Contact forces on a line: energy bounds for AABB and AAABB with masses 2 : 3

Particles on a continuous line, at zero total momentum, have H = Σpᵢ²/2mᵢ − Σgᵢⱼ δ(xᵢ − xⱼ), with ħ = 1, masses m_A = 2 and m_B = 3, and couplings g_AA = −1, g_AB = 4 and g_BB = 2. Like particles are bosons. Bound the bottom E of the spectrum of AABB and AAABB, and test its stability.

Bounds given as decimals are rounded outwards (lower ones down, upper ones up), and decimal values of ε down. Percentages come from the printed numbers.

Pairs. If the kinetic energy is shared out as Σaᵢⱼpᵢⱼ², with pᵢⱼ conjugate to xᵢ − xⱼ, each attractive pair contributes at least −g²/4a. With μ the reduced mass, the naive a = 1/[2μ(N − 1)], for N particles, drops the pairs' overall motion, and Hall and Post's a = (mᵢ + mⱼ)/(2μΣm) does not. Their optimized version also mixes spectators' momenta into each pᵢⱼ (particles are numbered alphabetically). Percentages are gaps to the best upper bound, relative to its size.
For AABB, the attractive pairs AB and BB get a = (5/36, 1/9) and E ≥ 4 × (−144/5) − 9 = −621/5 (129%), or a = (5/24, 1/5) and E ≥ 4 × (−96/5) − 5 = −409/5 (51%). With p₁₃ = (p₁ − p₃)/2 − (21/116)p₂ − (7/116)p₄ and p₃₄ = (p₃ − p₄)/2, the shares can be a = (0.26944, 0.12500), rounded down, and E ≥ −67.39 (24%).
For AAABB, the attractive pairs AB and BB get a = (5/48, 1/12) and E ≥ 6 × (−192/5) − 12 = −1212/5 (215%), or a = (25/144, 1/6) and E ≥ 6 × (−576/25) − 6 = −3606/25 (88%). With p₁₄ = (p₁ − p₄)/2 − (5/24)(p₂ + p₃) − (9/80)p₅ and p₄₅ = (p₄ − p₅)/2, the shares can be a = (0.24896, 0.10903), rounded down, and E ≥ −105.58 (37%).

Orderings. Cut space into the orderings of the particles, and split each contact's g into shares y and y′ for the two orderings that meet there. In one ordering, give the particles numbers u that step up by y from left to right. Completing the squares |∂ᵢΨ + 2mᵢuᵢΨ|², with Σmu shifted to 0, absorbs those shares and leaves the energy ε = −2[Σmu² − (Σmu)²/Σm], so E ≥ min ε. One choice is y = g/2. Another is Barta's, 2mᵢuᵢ = −∂ᵢ ln ψ for ψ = exp(−Σκᵢⱼ|xᵢ − xⱼ|) with κ = μg, and then ε is ψ's local energy. Mirror images are counted together.
For AABB, κ = −1 (AA), 24/5 (AB) and 3 (BB).
ordering | ε for y = g/2 | 2mu from ψ | its ε
AABB | −139/5 | −43/5, −53/5, 33/5, 63/5 | −803/10
ABAB | −496/5 | −43/5, −3, −1, 63/5 | −467/10
ABBA | −53 | −43/5, −3, 3, 43/5 | −1999/50
BAAB | −149/4 | −63/5, 1, −1, 63/5 | −2671/50
Halving is limited by ABAB, where u = (0, 2, 4, 6) and E ≥ −2[152 − 32²/10] = −496/5 (83%). Barta's choice is limited by AABB, and gives E ≥ −803/10 (48%).
For AAABB, κ = −1 (AA), 24/5 (AB) and 3 (BB).
ordering | ε for y = g/2 | 2mu from ψ | its ε
AAABB | −29 | −38/5, −48/5, −58/5, 57/5, 87/5 | −3581/25
AABAB | −247/2 | −38/5, −48/5, 9/5, −2, 87/5 | −2237/25
AABBA | −199/3 | −38/5, −48/5, 9/5, 39/5, 38/5 | −313/5
ABAAB | −673/8 | −38/5, −39/5, 0, −2, 87/5 | −1901/25
ABABA | −176 | −38/5, −39/5, 0, 39/5, 38/5 | −1229/25
BAAAB | −29 | −87/5, 2, 0, −2, 87/5 | −2573/25
Halving is limited by ABABA, where u = (0, 2, 4, 6, 8) and E ≥ −2[280 − 48²/12] = −176 (129%). Barta's choice is limited by AAABB, and gives E ≥ −3581/25 (86%).

Best shares. Maximizing min ε, with y + y′ ≥ g at each contact, is a convex problem, whose solution is rounded here. The last column compares its multipliers with the orderings' probabilities in the best one-term trial state, each rounded so that they add up to 1. For AABB:
ordering | y | ε | probability
AABB | −0.5, 3.02, 1 | −54.83 | 0.307 / 0.259
ABAB | 1.62, 0.98, 1.96 | −54.84 | 0.344 / 0.359
ABBA | 2.04, 1, 2.04 | −54.62 | 0.221 / 0.256
BAAB | 2.38, −0.5, 2.38 | −54.95 | 0.128 / 0.126
So E ≥ −54.95, and with six decimals in y, E ≥ −54.80 (1.1%, 0.06 s).
For AAABB:
ordering | y | ε | probability
AAABB | −0.5, −0.5, 3.51, 1 | −78.93 | 0.159 / 0.114
AABAB | −0.5, 2.15, 0.49, 2.37 | −78.78 | 0.191 / 0.174
AABBA | −0.5, 2.61, 1, 1.63 | −78.50 | 0.282 / 0.312
ABAAB | 0.97, 1.85, −0.5, 2.75 | −78.79 | 0.177 / 0.184
ABABA | 1.25, 1.39, 1.39, 1.25 | −78.95 | 0.136 / 0.165
BAAAB | 3.03, −0.5, −0.5, 3.03 | −78.82 | 0.055 / 0.051
So E ≥ −78.95, and with six decimals in y, E ≥ −78.75 (2.4%, 0.03 s).

Upper bounds. The state exp(−Σ c × gap between neighbours) is continuous if each rate c depends only on the two groups that the gap separates, and an ordering then has weight Π1/c, as does its mirror image.
For AABB, ψ has c = 43/5 (A|ABB), 63/5 (B|AAB), 96/5 (AA|BB) and 58/5 (AB|AB), and the weighted mean of its ε gives E ≤ −53.29. Rates (9.1, 13, 18, 13) give −53.86, and a sum of six such terms gives −54.20 (3.5 s).
For AAABB, ψ has c = 38/5 (A|AABB), 87/5 (B|AAAB), 86/5 (AA|ABB), 77/5 (AB|AAB) and 144/5 (BB|AAA), and the weighted mean of its ε gives E ≤ −74.61. Rates (8.9, 16, 18, 17, 26) give −76.40, and a sum of six such terms gives −76.89 (6.0 s).

Result. The same method bounds the fragments, whose energies are the break-up thresholds. For AABB, −54.80 ≤ E ≤ −54.20. The thresholds obey E(ABB) ≥ −29.02, E(AB) + E(AB) ≥ −19.20, E(AAB) ≥ −17.92 and E(BB) + E(AA) ≥ −3.00, so AABB is stable by at least 25. For AAABB, −78.75 ≤ E ≤ −76.89. The thresholds obey E(AABB) ≥ −54.80, E(ABB) + E(AA) ≥ −29.02, E(AAB) + E(AB) ≥ −27.52 and E(AAAB) ≥ −24.85, and the rest are no lower than the last, so AAABB is stable by at least 22.